Temple and Schur bounds for Fe₄ as a sulfide-bridged cubane

Sites 1, 2 are Fe³⁺ (s = 5/2); sites 3, 4 are Fe²⁺ (s = 2). H = Σ J Sᵢ·Sⱼ over 6 bonds (model values, cm⁻¹):
J = 250 on 1–2
J = 100 on 1–3, 1–4, 2–3
J = 90 on 2–4
J = 50 on 3–4
Bound E(S), the lowest energy of total spin S, and find the ground state's spin.

Bounds are rounded outwards (lower ones down, upper ones up), and the squared elements w and the terms of Schur's sum are rounded up. Errors and differences come from the printed numbers.

With S(…) summing spins, H is H₀ = 250 S₁·S₂ + 50 S₃·S₄ + 100 S(1,2)·S(3,4) plus V = −10 S₂·S₄. If S(1,2) and S(3,4) have spins a and b, H₀ has Kambe's levels ε = 75 a(a+1) − 25 b(b+1) + 50 S(S+1) − 2487.5. Also −10 S₂·S₄ ≥ −10×(5/2)×2 = −50.

By Weyl, a sector's nth level is at least its nth ε − 50; ρ is this bound for n = 2. Its first Kambe state has ⟨H⟩ = η ≥ E, where each bond of V adds J × projection factors × the dot product of the groups it joins. V's squared elements w to other states follow from 6j symbols, and only nonzero ones are listed. Temple gives E ≥ η − Σw/(ρ − η) if η < ρ. The Schur complement gives E ≥ L if L < ρ and Σ w/(ε − 50 − L) ≤ η − L.

S = 0, 5 multiplets: (a, b) = (0, 0) at ε = −2487.5, (1, 1) at −2387.5, (2, 2) at −2187.5, (3, 3) at −1887.5, …
  η = −2487.5 + 0 = −2487.5, and ρ = −2437.5.
  To (1, 1) at −2387.5: w = 10²×35/2 = 1750
  Temple: E ≥ −2487.5 − 1750/50 ≥ −2522.5.
  Schur: L = −2511.3 works, as 1750/73.8 ≤ 23.72 ≤ 23.8.

S = 1, 13 multiplets: (a, b) = (0, 1) at ε = −2437.5, (1, 2) at −2387.5, (1, 1) at −2287.5, (1, 0) at −2237.5, …
  η = −2437.5 + 0 = −2437.5, and ρ = −2437.5.
  To (1, 2) at −2387.5: w = 10²×245/24 < 1021
  To (1, 1) at −2287.5: w = 10²×35/24 < 145.9
  To (1, 0) at −2237.5: w = 10²×35/6 < 583.4
  Temple fails, as η ≥ ρ.
  Schur: L = −2471.7 works, as 1021/34.2 + 145.9/134.2 + 583.4/184.2 ≤ 29.86 + 1.09 + 3.17 = 34.12 ≤ 34.2.

Diagonalization certifies −2502.5082 ≤ E(0) ≤ −2502.5081. Errors from that upper end, relative to η − E ≈ −2487.5 + 2502.5081 = 15.0081, with Schur and Ritz keeping the lowest Kambe states exactly:
  Weyl: ≥ −2537.5 (233%)
  Temple: ≥ −2522.5 (133%)
  1 state: ≥ −2511.3 (59%), ≤ −2487.5 (100%)
  2 states: ≥ −2502.603 (0.63%), ≤ −2502.12 (2.6%)
  3 states: ≥ −2502.5084 (<0.01%), ≤ −2502.5068 (<0.01%)
Second-order perturbation theory, −2487.5 − 1750/100 ≈ −2505.0, is too low by 17% of η − E.

For other spins Weyl gives E(2) ≥ −2387.5 from (0, 2), E(3) ≥ −2287.5 from (1, 4), E(4) ≥ −2037.5 from (0, 4), and no less for the rest. So S = 0 is lowest, by between −2471.7 + 2502.5081 = 30.8081 and −2437.5 + 2502.5082 = 65.0082 cm⁻¹.